A moment bootstrap for the Hubbard model with exchange on the decorated diamond lattice at n = 1

Spin-½ electrons move on an infinite three-dimensional lattice with sites A, B, C, D, E and F in each cell. Each cell's bonds, with the far end's cell offset in brackets, are A–C, B–C, B–D, B–E, B–F, D–A(1,0,0), E–A(0,1,0), F–A(0,0,1). Coordination numbers are 4 for A and B, and 2 for C, D, E and F.

  H = Σ_bonds [−t T_ij + J S_i·S_j] + Σ_sites (U/2) q_i²,

with T_ij = Σ_σ (c†_iσ c_jσ + h.c.), q_i = n_i − 1 and S_i the spin at i. Here t = 1, J = 0.4 and U = 8. There is n = 1 electron per site, and e is the ground-state energy per site. Which families of operators raise the lower bound on e most?

Bounds on e are rounded outwards (lower ones down, upper ones up). Gaps and percentages come from the rounded bounds.

For any operators O_a, the matrix ⟨O_a† O_b⟩ is positive semidefinite. The expectation values (moments) of a ground state averaged over the symmetries of H, particle–hole included, obey this. So the least energy of all symmetric moments that do, and that have the given density, is a lower bound, which a sum of squares certifies. Sites are named by position, so B100 is site B of cell (1,0,0). The equations of motion
  [c↑(A111), H] = −[c↑(D011) + c↑(E101) + c↑(F110) + c↑(C111)] + 8(n↓(A111) − ½) c↑(A111) + 0.2([S(D011) + S(E101) + S(F110) + S(C111)]·σ c(A111))↑,
  [c↑(C000), H] = −[c↑(A000) + c↑(B000)] + 8(n↓(C000) − ½) c↑(C000) + 0.2([S(A000) + S(B000)]·σ c(C000))↑
suggest which O to try, with σ the Pauli matrices.

Positive density matrices on single bonds, kept throughout, give e ≥ −1.6571. At that optimum the amplitudes g = ⟨c†_i↑ c_j↑⟩ around site A have Σg² = 4 × 0.3857² ≈ 0.595, above Pauli's limit ⟨n↑⟩(1 − ⟨n↑⟩) = 0.500 × 0.500 ≈ 0.250. Operators are taken from windows: those of radius 0 to 3, counted in bonds, around the sites B000 C000 D000 E000 hold 4, 8, 18 and 30 sites. Taking as O every c_i and c†_i in the largest window gives −1.4132. That optimum has Σg² = 4 × 0.241² ≈ 0.232. The site is empty, spin up, spin down or doubly occupied with probabilities 0.031, 0.469, 0.469 and 0.031, for which Cauchy–Schwarz allows 0.469(√0.031 + √0.031)² ≈ 0.058, so no state has these moments. Adding b_iσ = (2n_i,−σ − 1)c_iσ gives −0.8867. With windows of radius 0, 1, 2 and 3 this bound is −1.1112, −0.8919, −0.8869 and −0.8867.

Upper bounds come from trial states. Uncorrelated sites, filled at random so as to minimize just the on-site terms, have energy 0. A Hartree–Fock state (local spins up to 0.47, a net spin of 0.17 per site) gives e ≤ −0.4441. Separate rods holding 7/8 of the bonds, in matrix-product states of bond dimension 120, give e ≤ −0.4859. A gap is the distance from a lower bound to −0.4859, relative to the energy 0.4859 gained over the uncorrelated sites.

Each round now tries every remaining family and keeps the best. One-site operators fill the window of radius 3, and the others that of radius 2, which has 17 bonds. Here a pair i, j is a bond; a triple i, j, k is any three connected sites; l is two bonds from i. Adjoints and all spin components are included. The 4-site ρ is the density matrix of the sites B000 C000 D000 E000. A ground state also has ⟨[H, O]⟩ = 0, which is tried for number-conserving O of low degree whose equation needs no new moments. Trials above a size limit were skipped. Each entry is the rise of the rounded lower bound, in percent of the distance 0.4008 from −0.8867 to the upper bound, and 0 stands for anything under 0.05.
family | new moments at first | round 1 | round 2 | round 3 | round 4
{n_i, n_i², S_i, c†_i c_j} | 131 | 23.2 | 0 | 0 | 0
{c_i c_i, c_i c_j} | 45 | 0 | 0 | 0 | 0
q_i c_j | 62 | 8.5 | 0.3 | 0.1 | kept
S_i c_j | 76 | 70.7 | kept | kept | kept
c†_i c_j c_j | 62 | 1.4 | 0.2 | 0.1 | 0.3
S_i S_j | 34 | 37.6 | 0 | 0 | 0
c†_i c_j c_k | 397 | 32.8 | 5.3 | not tried | not tried
c_i c_l | 55 | 0 | 0 | 0 | 0
S_i c_l | 110 | 6.9 | 6.9 | kept | kept
4-site ρ | 105 | 42.6 | 5.2 | 0 | 0
⟨[H, O]⟩ = 0 | 0 | no equations | no equations | 0 | 0
Most of what S_i S_j offered in round 1 is also supplied by S_i c_j. Most of what 4-site ρ offered in round 1 is also supplied by S_i c_j.

In the ladder each row adds to those above it. The last columns are some uncertified means at one optimum. Sums and limits use their unrounded values.
added | moments | largest matrix | seconds for this solve alone | lower bound | gap | q_i² on A and B | q_i² on C, D, E and F | T_ij | S_i·S_j | Σg² | its Cauchy–Schwarz limit
bonds only | 8 | 4 | <0.1 | −1.6571 | 241% | 0.182 | 0.182 | 1.543 | −0.614 | 0.595 | 0.149
c_i | 15 | 30 | <0.1 | −1.4132 | 191% | 0.062 | 0.062 | 0.964 | −0.704 | 0.232 | 0.058
b_i | 38 | 60 | <0.1 | −0.8867 | 82% | 0.116 | 0.058 | 0.631 | −0.663 | 0.100 | 0.102
S_i c_j | 114 | 94 | 0.1 | −0.6032 | 24% | 0.111 | 0.063 | 0.554 | −0.337 | 0.077 | 0.099
S_i c_l | 304 | 150 | 0.7 | −0.5757 | 18% | 0.110 | 0.060 | 0.537 | −0.313 | 0.072 | 0.098
q_i c_j | 435 | 184 | 1 | −0.5752 | 18% | 0.110 | 0.060 | 0.536 | −0.313 | 0.072 | 0.098
c†_i c_j c_j | 594 | 218 | 3 | −0.5738 | 18% | 0.110 | 0.060 | 0.534 | −0.314 | 0.071 | 0.098
all the others at once | 2208 | 386 | 31 | −0.5673 | 17% | 0.110 | 0.059 | 0.527 | −0.316 | 0.069 | 0.098
A spin with four neighbours has Σ_j S_i·S_j ≥ −1.5. In the row 'S_i c_j', site A holds a spin with probability 0.889, which allows −1.334, yet the sum is −1.348. The later rows respect this to 0.01 at that site.

From the bound −0.5738 after round 4, leaving out S_i c_j costs 0.2352; c_i costs 0.1026; b_i costs 0.0949; S_i c_l costs 0.0266; q_i c_j costs 0.0016; c†_i c_j c_j costs 0.0014.

The gap 0.0814 of the best bound splits among the terms of H by the difference of their uncertified means:
term | coefficient per site | mean in the bound | in the best trial state | part of the gap
q_i² on A and B | 4/3 | 0.110 | 0.092 | −0.024
q_i² on C, D, E and F | 8/3 | 0.059 | 0.049 | −0.027
T_ij | −4/3 | 0.527 | 0.440 | 0.116
S_i·S_j | 8/15 | −0.316 | −0.286 | 0.016

Result: −0.5673 ≤ e ≤ −0.4859, a gap of 17%. The best mean-field energy found, −0.4441, is too high by 0.0418 to 0.1232.